The spin of six strongly repelling electrons on a seven-site cluster with 13 bonds

The seven sites have one orbital each, and the 13 bonds are 1–2–…–7, 1–6, 1–7, 2–5, 3–7, 4–6, 4–7 and 5–7. The Hamiltonian is H = −t Σ hᵢⱼ + U Σ nᵢ↑nᵢ↓, where hᵢⱼ = Σσ (c†ᵢσ cⱼσ + h.c.) hops along a bond. Here t = 1, so energies are in units of t.

This finite Hubbard model holds six electrons, and E(S) is its lowest energy with total spin S. Which spin does the ground state have at large U, and from which U on can that be proved?

Each U that suffices for the proof is rounded up, as are bounds marked ≤. Ratios come from the printed numbers.

The one-electron levels are −3.85111, −0.76112, −0.61803, 0, 1.07620, 1.61803 and 2.53603. The fully polarized state fills the lowest six, for an energy of −2.5360 at any U. There is one hole, and the product of the matrix elements −t is negative around the loop through sites 1, 6 and 7, so Nagaoka's sign condition fails. Let T be the hopping, P project on states with no doubly occupied site, and Q = 1 − P. At U = ∞ only PTP is left.

S | multiplets in P | in Q | lowest of T | lowest of PTP
0 | 35 | 455 | −10.4605 | −2.9016
1 | 63 | 525 | −9.8425 | −3.0306
2 | 35 | 105 | −8.0052 | −2.9049
3 | 7 | 0 | −2.5360 | −2.5360

The triplet wins at U = ∞, and since that state feels no repulsion, its energy E* ≈ −3.0306 is an upper bound at every U. For another spin, let γ be the height of PTP above E*, and κ the depth of T below E*, so that Q(H − E*)Q ≥ U − κ. With B = QTP, the Schur complement shows that this spin lies above E* once U > κ + ‖B(PTP − E*)⁻¹B†‖, and more crudely once U > κ + ‖B‖²/γ. For S = 0 the crude value is about 7.4299 + 26.70/0.1290. Keeping all of QHQ gives the exact U at which the spin passes E*. Each value is rounded up and verified (0.1 s in all), and covers every larger U. S = 3 has no states in Q, and stays above E*.

S | κ | γ | ‖B‖² | U that suffices: crude | with the resolvent | with all of QHQ
0 | 7.4299 | 0.1290 | 26.70 | 215 | 168 | 159
2 | 4.9746 | 0.1257 | 16.21 | 134 | 116 | 110

So the ground state is a triplet for every U ≥ 159. The crude test asks for 1.35 times that, and the resolvent for 1.06 times. The limit is set by S = 0, although S = 2 comes closer at U = ∞. The triplet's own energy is lower at finite U, and an upper bound found at one U holds for all smaller U. Using it in place of E* extends the proof a step at a time.

from U | E(1) ≤ | first other spin to reach it | proved down to U
159 | −3.1477 | 0 | 83.2
83.2 | −3.2551 | 0 | 57.9
57.9 | −3.3537 | 0 | 45.2
45.2 | −3.4448 | 0 | 37.5
37.5 | −3.5298 | 0 | 32.4
32.4 | −3.6080 | 0 | 28.7
28.7 | −3.6818 | 0 | 25.9
25.9 | −3.7511 | 0 | 23.8

Together these prove S = 1 for all U ≥ 23.8, where we stop. Uncertified values of E(S) − E*, for the spins that depend on U, are:

U | S = 0 | S = 1 | S = 2
5 | −3.074 | −2.998 | −2.308
10 | −1.812 | −1.756 | −1.241
20 | −0.883 | −0.927 | −0.570
50 | −0.279 | −0.374 | −0.152
100 | −0.076 | −0.187 | −0.012
200 | 0.027 | −0.093 | 0.057
500 | 0.088 | −0.037 | 0.098

Other electron numbers N < 7 go the same way.

N | E* | other S | κ | γ | ‖B‖² | U with the resolvent | with all of QHQ
2 | −6.3422 (S = 0) | 1 | −1.7300 | 1.7300 | 0.00 | 0 | 0
3 | −6.3357 (S = 1/2) | 3/2 | −1.1054 | 1.1054 | 0.00 | 0 | 0
4 | −6.2385 (S = 1) | 0 | 2.9860 | 0.4094 | 22.62 | 45.5 | 38.4
4 | the same | 2 | −1.0082 | 1.0082 | 0.00 | 0 | 0
5 | −5.2069 (S = 3/2) | 1/2 | 4.6356 | 0.2173 | 23.71 | 91.1 | 83.8
5 | the same | 5/2 | −1.0528 | 1.0528 | 0.00 | 0 | 0